Free energy of the spin-½ Ising antiferromagnet in a tilted field on the square lattice at T = 3

The infinite square lattice has a site at each integer (x,y). Bonds join sites that differ by (1,0) or (0,1). Each site has Pauli matrices X, Y, Z, and H is the sum of ZᵢZⱼ over bonds and −Xᵢ − Zᵢ over sites. Bound f = −T ln tr e^(−H/T) per site.

Bounds are rounded outwards (lower ones down, upper ones up). Gaps and their scale Δ come from the printed numbers, and Δ is rounded up.

Cover the lattice with copies of a tile of N sites. The product of their Gibbs states gives Nf ≤ −T ln tr e^(−H_tile/T) + ⟨cut bonds⟩ (Gibbs–Bogoliubov). For a lower bound, put bonds related by H's symmetries in one class, and divide each coupling in the tile by the share of its class that the tiles keep. H is then the mean of that tiling's symmetric images, and as f is concave in H, Nf is at least the scaled tile's free energy.

The tile 1 = (0,0), 2 = (0,1), repeated by (1,0) and (0,2), has these levels.
on ↑↑, ↑↓, ↓↑, ↓↓, [−1, −1, −1, 0; −1, −1, 0, −1; −1, 0, −1, −1; 0, −1, −1, 3] gives −2.604, −1, 0.110, 3.494
With them unrounded, the trace is e^(0.86796) + e^(1/3) + e^(−0.0366) + e^(−1.1647) ≈ 5.0537, and the cut bonds add 0.1467, so f ≤ −2.3568. Scaling 1–2 by 4 makes the trace e^(1.499) + e^(4/3) + e^(−0.76) + e^(−2.07) ≈ 8.865, so f ≥ −3.2732.

The tile 1 = (0,−1), 2 = (0,0), 3 = (0,1), repeated by (1,0) and (0,3), has these levels.
the characteristic polynomial has the factor E⁶ − 30E⁴ − 32E³ + 108E² + 64E − 40, and the levels are −4.108, −2.691, −√2, −0.947, 0.399, √2, 1.692, 5.654
With them unrounded, the trace is e^(1.37) + e^(0.90) + e^(0.47) + e^(0.32) + e^(−0.13) + … ≈ 11.578, and the cut bonds add 0.2002, so f ≤ −2.3823. Scaling 1–2, 2–3 by 3 makes the trace e^(2.45) + e^(1.85) + e^(0.47) + e^(0.42) + e^(−0.40) + … ≈ 22.735, so f ≥ −3.1240.

The tile 1 = (0,−1), 2 = (1,−1), 3 = (0,0), 4 = (1,0), repeated by (2,0) and (0,2), has these levels.
−5.535, −4.962, −2.924, −2√2 (×2), −1.378, −0.851, 0 (×3), 1.272, 2.340, 2√2 (×2), 3.372, 8.666
With them unrounded, the trace is e^(1.85) + e^(1.65) + e^(0.97) + 2e^(0.94) + e^(0.46) + … ≈ 27.525, and the cut bonds add 0.1120, so f ≤ −2.4583. Scaling 1–2, 1–3, 2–4, 3–4 by 2 makes the trace e^(2.86) + e^(2.83) + e^(1.13) + 2e^(0.94) + e^(0.57) + … ≈ 50.43, so f ≥ −2.9405.

These are the bounds from the most compact tiles found, with times that leave out that search.
N | bonds kept | f ≥ | f ≤ | time
2 | 1 of 4 | −3.2732 | −2.3568 | 0.01 s
3 | 2 of 6 | −3.1240 | −2.3823 | 0.01 s
4 | 4 of 8 | −2.9405 | −2.4583 | 0.01 s
6 | 7 of 12 | −2.8644 | −2.4863 | 0.03 s
8 | 10 of 16 | −2.8295 | −2.5013 | 0.1 s
9 | 12 of 18 | −2.8071 | −2.5144 | 0.5 s

Now order the sites by y, then x. Give each a shield, a few earlier sites, and let h be its bonds to earlier sites plus its field. By strong subadditivity, f is at least the mean over sites of ⟨h⟩ − T[S(site and shield) − S(shield)]. Each term alone is at least −T ln λmax(R), where R is e^(−h/T) traced over the site.
(0,0) has the earlier neighbours (−1,0), (0,−1), and R has eigenvalues 2.226 (×3), 3.218. Its shield then grows by (1,−1), (2,−1).
So −3 ln(3.218) gives f ≥ −3.51. The Markov entropy decomposition instead minimizes that mean over density matrices that agree wherever their images under H's symmetries overlap, with shields grown to k sites. Its gap to the best tiling's f ≤ −2.5144 is given relative to Δ = 0.587, the most that the best lower bound lets f lie below −T ln 2.
k | unknown averages | f ≥ | gap/Δ | time
2 | 20 | −2.8597 | 59% | 0.06 s
3 | 63 | −2.6996 | 32% | 0.1 s
4 | 393 | −2.6660 | 26% | 2 s

These are some uncertified averages in the density matrices that attain those bounds, with a dash where none of them holds the sites.
average | k = 2 | k = 3 | k = 4
⟨ZZ⟩ on (0,0), (1,0) | −0.520 | −0.433 | −0.400
⟨X⟩ on (0,0) | 0.229 | 0.260 | 0.264
⟨Z⟩ on (0,0) | 0.091 | 0.088 | 0.102
⟨ZZ⟩ on (0,0), (1,−1) | 0.948 | 0.432 | 0.339
⟨ZZ⟩ on (−1,0), (1,−1) | – | −0.798 | −0.407

With translations as the only lattice symmetry, k = 3 gives −2.7040. For comparison, the high-temperature series −T ln 2 − 2T⁻¹ + 2T⁻² − (35/6)T⁻³ is no bound. It is set beside the bounds on f here.
T | k = 3 ≥ | tiles ≤ | series
12 | −8.480 | −8.445 | −8.474
6 | −4.476 | −4.398 | −4.464
3 | −2.700 | −2.514 | −2.740
3/2 | −2.177 | −1.763 | −3.213
3/4 | −2.135 | −1.568 | −13.458